Pairing of 35 active electrons in shells of a cubic grain: quasi-spin bounds

Above twelve frozen levels, the model keeps four levels at ε = 0, 1, 3, 4 (in model units), with room for 6, 4, 6, 6 time-reversed pairs. Of the 35 electrons, one in level 4 stays unpaired (seniority 1), and its fixed energy 4 is left out. With p_j pairs in level j, and S₊ = Σ S_j₊ creating a pair in any state,
H = 2 p₂ + 6 p₃ + 8 p₄ − G S₊S₋, G = 1.
Bound the lowest energy E in this sector.

Bounds are rounded outwards (lower ones down, upper ones up), and the terms that go into them to the safe side. Gaps come from the printed numbers, unless stated otherwise.

Blocking leaves Ω = 6, 4, 6, 5 places for 17 pairs. The levels are quasi-spins 3, 2, 3, 5/2, with S_j₊S_j₋ = p_j(Ω_j − p_j + 1). The Fermi sea p = (6, 4, 6, 1) gives E ≤ 52 − 1·(6·1 + 4·1 + 6·1 + 1·5) = 31. The total quasi-spin is ≤ 21/2, so its Casimir gives S₊S₋ ≤ 17·5 = 85 and E ≥ 52 − 1·85 = −33. The state φ that attains 85 fills each level to 17/21, and has energy (17/21)·84 − 85 ≤ −17.0.

Pair vibrations (RPA). Close the lowest three levels, with 16 pairs and energy 44. Let b = S_j₋/√Ω_j above and S_j₊/√Ω_j below. Then b†b is at most the number of excitations and [b, b†] ≤ 1, so Bogoliubov's sum of squares for true bosons, if stable, still bounds H from below. Give the bosons the coupling 0.076, and bound the other 0.924 of G by the Casimir. The modes solve
6/z + 4/(z − 2) + 6/(z − 6) + 5/(8 − z) = 1/0.076.
At z = 7.26 the left side is at most 0.83 + 0.77 + 4.77 + 6.76 < 1/0.076, so this chemical potential is stable, and the roots below that are ≤ 0.38, 2.36 and 6.84. Their shifts from the closed levels give the zero-point energy, and the extra pair counts at the chemical potential, so E ≥ 44 + 7.26 − (0.38 − 0) − (2.36 − 2) − (6.84 − 6) − 0.924·85 ≥ −28.9.

Cauchy–Schwarz. Here the hole ordering S₊S₋ = S₋S₊ + 13 does better. With weights w = 0.27, 0.21, 0.27, 0.25 of sum 1, S₋S₊ ≤ Σ S_j₋S_j₊/w_j, so H ≥ Σ f_j(p_j) − 13 with convex f_j:
f₁ = −(1/0.27)(p + 1)(6 − p), increments −14.8, −7.4, 0, 7.4, 14.8, 22.2
f₂ = 2 p − (1/0.21)(p + 1)(4 − p), increments −7.5, 2.0, 11.5, 21.0
f₃ = 6 p − (1/0.27)(p + 1)(6 − p), increments −8.8, −1.4, 6.0, 13.4, 20.8, 28.2
f₄ = 8 p − (1/0.25)(p + 1)(5 − p), increments −4.0, 4.0, 12.0, 20.0, 28.0
The 17 smallest increments end at 20.8 (next: 21.0) and give p = (5, 3, 5, 4), so E ≥ −22.23 − 13.05 + 7.77 + 12 − 13 ≥ −28.6.

Two-level pieces. Write H as a sum of three pieces, each with one step of the spectrum and a share of G, so that E is at least the sum of their minima. With q pairs above level k, a piece is tridiagonal in q, for two quasi-spins that Perron–Frobenius makes maximal.
k | piece | quasi-spins | q | lowest ≥
1 | 2 q − 0.21 S₊S₋ | 3, 15/2 | 11 to 15 | 5.892
2 | 4 q − 0.53 S₊S₋ | 5, 11/2 | 7 to 11 | −10.619
3 | 2 q − 0.26 S₊S₋ | 8, 5/2 | 1 to 5 | −14.515
Piece 1 has diagonal (9.19, 11.82, 15.29, 19.6, 24.75) and off-diagonal −0.21·(√288, √390, √336, √180). Shifted by −5.892, its pivots are 3.30, 2.08, 1.12, 0.443, 0.95 > 0.
Piece 2 has diagonal (4.15, 5.5, 8.97, 14.56, 22.27) and off-diagonal −0.53·(√320, √486, √480, √308). Shifted by 10.619, its pivots are 14.8, 10.0, 5.98, 2.64, 0.10 > 0.
Piece 3 has diagonal (−3.46, −5.88, −7.26, −7.6, −6.9) and off-diagonal −0.26·(√128, √270, √336, √260). Shifted by 14.515, its pivots are 11.1, 7.85, 4.93, 2.31, 0.00082 > 0.
Summing all three, E ≥ −19.25.

Barta. No off-diagonal element of H is positive, so E is at least the least local energy Hψ/ψ of any ψ > 0. With the amplitude Π x_j^p_j on each placement of the 17 pairs, Hψ/ψ = Σ 2ε_j p_j − G[17 + (Σ p_j/x_j)(Σ (Ω_j − p_j) x_j)]. For x = 1, 0.9215, 0.7645, 0.686, the five lowest of the 35 fillings p and the highest are
(6, 4, 6, 1): 52 − 1·(17 + 19.6468·2.744) ≥ −18.911
(6, 4, 2, 5): 60 − 1·(17 + 20.2455·3.058) ≥ −18.911
(6, 0, 6, 5): 76 − 1·(17 + 21.1369·3.686) ≥ −18.911
(2, 4, 6, 5): 84 − 1·(17 + 21.4777·4) ≥ −18.911
(5, 1, 6, 5): 78 − 1·(17 + 21.2221·3.7645) ≥ −18.891
(4, 4, 6, 3): 68 − 1·(17 + 20.5622·3.372) ≥ −18.336
So E ≥ −18.911.

The projected BCS state (S₁₊ + 0.92 S₂₊ + 0.76 S₃₊ + 0.68 S₄₊)¹⁷|blocked⟩/17! has a squared norm of about 12.5, the t¹⁷ coefficient of (1 + t)⁶ (1 + 0.8464 t)⁴ (1 + 0.5776 t)⁶ (1 + 0.4624 t)⁵. It has ⟨p⟩ ≈ 5.20, 3.38, 4.71, 3.71 and, from unrounded values, Σ 2ε_j⟨p_j⟩ ≤ 64.717 and ⟨S₊S₋⟩ ≥ 83.3558, so E ≤ 64.717 − 1·83.3558 ≤ −18.638. Barta's least and greatest local energies Hψ/ψ for a converged ψ > 0 (35 components, 10 ms) give −18.640 ≤ E ≤ −18.639, with ⟨p⟩ ≈ 5.20, 3.38, 4.71, 3.72. That upper bound is a gain of 49.639 on the sea, of which this projected state misses 0.0020%.

The column G = 1 gives the gap from each lower bound above to −18.639, as a share of that gain. The other two use their own gains, and retuned, unrounded bounds.
method | G = 0.25 | G = 1 | G = 4 | time
Casimir | 177% | 29% | 6.5% | <1 ms
bosons | 63% | 21% | 4.8% | 70 ms
Cauchy–Schwarz | 23% | 20% | 19% | 40 ms
two-level pieces | 26% | 1.2% | 0.064% | 20 ms
Barta | 11% | 0.55% | 0.030% | 20 ms